Weighted clusters for the spin-1 bilinear-biquadratic model on the bilayer triangular lattice, J = (1, 1), b = −1

Spins 1 sit on the infinite bilayer triangular lattice. Its 2D cell has two sites (A1, A2), and A1(1,0) is A1 shifted by (1,0) cells. Each cell's seven bonds form two symmetry classes:
class 1, J₁ = 1: A1–A1(1,0), A1–A1(0,1), A1–A1(1,−1), A2–A2(1,0), A2–A2(0,1), A2–A2(1,−1) (in a layer, making separate nets)
class 2, J₂ = 1: A1–A2 (rungs, making dimers)
H = Σ J [Sᵢ·Sⱼ + b (Sᵢ·Sⱼ)²] counts each bond once, with b = −1 and ħ = 1. Bound the ground-state energy per site, e.

Bounds are rounded outwards (lower ones down, upper ones up). Gaps and percentages come from the printed numbers.

Let c₁, c₂ be the means of ⟨S·S⟩ over each class and q₁, q₂ those of ⟨(S·S)²⟩ over each class. Then e = 3c₁ + 0.5 c₂ − 3q₁ − 0.5 q₂. One bond has S·S = −2, −1, 1 at total spin 0, 1, 2, with levels −6, −2, 0. Term by term, e ≥ −(7/2) × 6 = −21.0000.

Any state bounds e from above. These repeat a unit along the given cell vectors, perhaps with commuting or disjoint gates on top, so that interval arithmetic can evaluate them on the infinite lattice.
optimized unit | repeated by | e ≤
six unentangled spins | (1,1) (1,−2) | −7.8620
one 10-site and one 8-site cluster | (4,−5) (1,1) | −8.3953
one 10-site and one 8-site cluster joined by six 3-site gates | (4,−5) (1,1) | −8.6014

For Anderson's cluster bound, spread one cell's total couplings, 6 for c₁, 1 for c₂, −6 for q₁ and −1 for q₂, over the matching terms in a cluster, to make an operator W. Averaged over its symmetry copies, ⟨W⟩ = 2e in the ground state, so e ≥ λ/2 for its lowest eigenvalue λ. The weights can be tuned, and other terms added with weights that cancel over equivalent places, since neither changes that average. These are six of 30 clusters tried with tuned weights, each the best trade-off of bound and simplicity in its size range, except III, picked as a weaker contrast:
I, a class-1 triangle with one of its twelve neighbours: A1, A1(1,0), A1(0,1), A2(1,0)
II, a class-1 bond with three of its ten neighbours: A1, A1(1,0), A2, A1(0,1), A1(1,−1)
III, a class-1 triangle with three of its twelve neighbours: A1, A1(1,0), A1(0,1), A2, A2(1,0), A2(0,1)
IV, A1 with six of its seven neighbours: A1, A1(−1,0), A1(0,−1), A1(−1,1), A1(0,1), A1(1,−1), A2
V, A1 with its seven neighbours: A1, A2, A1(1,0), A1(−1,0), A1(0,1), A1(0,−1), A1(1,−1), A1(−1,1)
VI, A1 with its seven neighbours and two further sites: A1, A1(−1,0), A1(0,−1), A1(−1,1), A1(1,0), A1(0,1), A1(1,−1), A2, A2(0,−1), A2(−1,1)

The table has certified lower bounds on e, with the number of free weights in brackets. The gap is from a row's best bound to the best trial state's energy, relative to 3.9347, that state's depth below the infinite-temperature energy −14/3.
cluster | sites | bonds by class | equal weights | tuned weights | added pair terms | added four-site terms | gap | seconds
I | 4 | 3+1 | −12.2361 | −11.6667 (2) | none free | none free | 78% | <0.1
II | 5 | 5+1 | −11.9253 | −10.8799 (4) | −10.8591 (6) | −10.8587 (7) | 57% | 0.1
III | 6 | 6+3 | −11.3357 | none free | none free | none free | 69% | <0.1
IV | 7 | 9+1 | −11.3511 | −9.7438 (8) | −9.7236 (16) | −9.6861 (47) | 28% | 2
V | 8 | 12+1 | −11.3819 | −9.4782 (2) | none free | none free | 22% | 0.4
VI | 10 | 14+3 | −10.9039 | −9.4538 (16) | −9.4323 (40) | not run | 21% | 45
On VI, tuned weights close 63% of the gap from −10.9039 and added pair terms 0.93%. The 5 sites of II beat the 6 of III by 0.477.

Number the sites of V from 1 to 8. Each row's terms share its weight evenly.
for | terms | equal weight | mean in a ground state of that W | tuned weight
c₁ | 1–3, 1–4, 1–5, 1–6, 1–7, 1–8 | 3 | −0.026 | 3.12
c₁ | 3–5, 3–7, 4–6, 4–8, 5–8, 6–7 | 3 | −1.294 | 2.88
c₂ | 1–2 | 1 | −1.842 | 1
q₁ | 1–3, 1–4, 1–5, 1–6, 1–7, 1–8 | −3 | 1.569 | −7.01
q₁ | 3–5, 3–7, 4–6, 4–8, 5–8, 6–7 | −3 | 2.804 | 1.01
q₂ | 1–2 | −1 | 3.842 | −1
Equal weights let c₁ be −1.294 on 3–5 but −0.026 on the equivalent 1–3. Tuning gives these two terms the weights 0.48 and 0.52, and both means become −0.499 in a mixture of the tuned W's lowest states. For total Sᶻ = 2, 3, 4, 5, 6, W's lowest levels are −18.9578, −18.9578, −18.9578, −18.9164, −18.7168, and no other sector goes below the least of them. With these rounded weights, interval Cholesky factorization proves W ≥ −18.9578, so e ≥ −9.4789. The table's −9.4782 comes from a separate certificate, with the weights tuned to seven decimals.

The best lower bound is the table's entry for VI with added pair terms, whose certificate isn't printed. So −9.4323 ≤ e ≤ −8.6014, which is 0.7394 to 1.5703 below the unentangled state's −7.8620.
uncertified mean | optimum of cluster VI | best trial state | difference × coefficient in e
c₁ | −0.4870 | −0.4102 | 0.2304
c₂ | −0.9575 | −0.9906 | −0.0166
q₁ | 2.0833 | 1.8865 | 0.5904
q₂ | 2.4850 | 2.4324 | 0.0263
The last column adds up to 0.8305, which differs from cluster VI's gap of 0.8309 owing to rounding.

Retuning cluster V, without added terms, at other values of b gives these bounds, beside its uncertified means:
b | e ≥ | c₁ | c₂ | q₁ | q₂
−1.75 | −15.2068 | −0.43 | −0.70 | 2.19 | 2.36
−1.5 | −13.2755 | −0.45 | −0.78 | 2.17 | 2.38
−1.25 | −11.3628 | −0.47 | −0.90 | 2.13 | 2.43
−0.75 | −7.6306 | −0.53 | −1.16 | 2.01 | 2.56
−0.5 | −5.8390 | −0.56 | −1.32 | 1.90 | 2.63
0 | −2.5667 | −0.63 | −1.33 | 1.61 | 2.41
Used as a trial state at another b, the original ground state has energy e + (3q₁ + 0.5 q₂)(b + 1), which can't be below that row's bound. Since e ≤ −8.6014, b = 0 gives 3q₁ + 0.5 q₂ ≥ (−2.5667 + 8.6014)/1 ≥ 6.034 and b = −1.75 gives 3q₁ + 0.5 q₂ ≤ (−15.2068 + 8.6014)/(−0.75) ≤ 8.808.